Cutting a pentagonal bipyramid into fragments: lower bounds in the attractive Hubbard model

The seven sites have one orbital each, and the 15 bonds are 1–2–3–4–5–6, 1–5, 1–6, 1–7, 2–6, 2–7, 3–6, 3–7, 4–6, 4–7 and 5–7. The Hamiltonian is H = −t Σ hᵢⱼ + U Σ nᵢ↑nᵢ↓, where hᵢⱼ = Σσ (c†ᵢσ cⱼσ + h.c.) hops along a bond. Here t = 1 and U = −6, so energies are in units of t.

We bound E₀, the lowest energy of this finite lattice model with six electrons, using interacting pieces of at most six sites.

Bounds are rounded outwards (lower ones down, upper ones up). Gaps and percentages come from the printed numbers.

From above, the best determinant found gives −21.622 and a Lanczos vector of spin 0 over 1225 determinants gives E₀ ≤ −22.913, with a hopping energy of −8.27. For a lower bound, put xᵢ = nᵢ − 1 and qᵢ = xᵢ²/2. Since Σxᵢ = −1, the on-site terms equal −6Σqᵢ + 3, and any multiple μ(Σxᵢ + 1) can be subtracted. If H is cut into pieces, E₀ is at least the sum of their lowest eigenvalues, each taken over all electron numbers N and spins S (Anderson's bound).

Start with the triangles and squares. Each term is shared equally among those of the 15 pieces that contain it. Here μ = 0, which leaves a constant of 3. Like pieces share a row.

piece | how many | N, S | energy ≥
−0.5h₁₂ − 0.25(h₁₆ + h₂₆) − (q₁ + q₂) − 0.6q₆ | 10 | 2, 0 | −2.183
−0.25(h₁₆ + h₁₇ + h₃₆ + h₃₇) − (q₁ + q₃) − 0.6(q₆ + q₇) | 5 | 4, 0 | −2.189

So E₀ ≥ 3 − 10×2.183 − 5×2.189 = −29.775. The pieces' ground states disagree: ⟨h₁₆⟩ is 0.86 in {1, 3, 6, 7} but 1.01 in {1, 5, 6} (the symmetry-averaged trial state has 0.48), and ⟨q₁⟩ is 0.339 in {1, 2, 6} but 0.414 in {1, 4, 6, 7} (the trial state has 0.417). Moving a little of a term to the piece where it contributes the higher energy raises the sum.

The next table tunes the shares, then adds a free-electron piece that spans the whole graph (its minimum is −Σ|one-electron levels|), and then lets overlapping pieces trade terms Sᵢ·Sⱼ, xᵢxⱼ and longer hops that cancel in the sum. Each entry has its own tuned μ.

pieces | how many | sites in each | equal | tuned | free piece | trades | gap/hopping energy | seconds
bonds | 15 | 2 | −36.605 | −36.379 | −27.860 | −27.860 | 60% | 0.2
stars (a site and its neighbours) | 7 | 5–6 | −24.629 | −24.126 | −24.122 | −23.861 | 11% | 3.9
connected triples | 30 | 3 | −31.429 | −28.701 | −26.563 | −25.903 | 36% | 0.7
triangles and squares | 15 | 3–4 | −29.751 | −28.475 | −26.754 | −26.290 | 41% | 0.4
connected sets of four | 35 | 4 | −28.038 | −25.933 | −25.367 | −25.035 | 26% | 1.6
fused triangles and squares (joined in pairs where they share two or more sites) | 5 | 6 | −23.843 | −23.446 | −23.446 | −23.340 | 5.2% | 3.7

For the fused triangles and squares, the three steps remove 43%, 0% and 11% of the equal shares' gap. The connected triples end above the triangles and squares, although the latter have up to four sites.

Here is a whole certificate on the fused triangles and squares, with the shares from the column “trades” rounded. Here μ = 0.12, which leaves a constant of 2.88. Copies are images under the symmetries of H. A piece's slack is its mean in the symmetry-averaged trial state less its bound.

piece | copies | N, S | energy ≥ | slack
−0.28(h₁₂ + h₃₄) + 0.01(h₁₃ + h₂₄) − 0.02h₁₄ − 0.22(h₁₆ + h₁₇ + h₄₆ + h₄₇) − 0.44h₂₃ − 0.27(h₂₆ + h₂₇ + h₃₆ + h₃₇) − 0.01(q₁ + q₄) − 2.99(q₂ + q₃) − 1.2(q₆ + q₇) − 0.06(x₂ + x₃) − 0.02(x₆ + x₇) − 0.01(x₁x₂ + x₁x₆ + x₁x₇ + x₃x₄ + x₄x₆ + x₄x₇) + 0.01(x₁x₃ + x₂x₄ + x₂x₆ + x₂x₇ + x₃x₆ + x₃x₇) − 0.02x₁x₄ + 0.02x₂x₃ − 0.31(S₁·S₂ + S₃·S₄) + 0.26(S₁·S₃ + S₂·S₄) − 0.52S₁·S₄ − 0.67(S₁·S₆ + S₁·S₇ + S₄·S₆ + S₄·S₇) + 0.62S₂·S₃ + 0.67(S₂·S₆ + S₂·S₇ + S₃·S₆ + S₃·S₇) | 5 | 4, 0 | −5.228 | 0.084
−0.02(h₁₆ + h₁₇ + h₂₆ + h₂₇ + h₃₆ + h₃₇ + h₄₆ + h₄₇ + h₅₆ + h₅₇) − 0.02(x₆ + x₇) | 1 | free | −0.149 | 0.074

So E₀ ≥ 2.88 − 5×5.228 − 0.149 = −23.409. The slacks of all copies add up to 0.494, which is this certificate's gap up to rounding, and 85% of that lies in the piece on {1, 2, 3, 4, 6, 7} and its images. The best entry in the table of all the cuts gives −23.340 ≤ E₀ ≤ −22.913.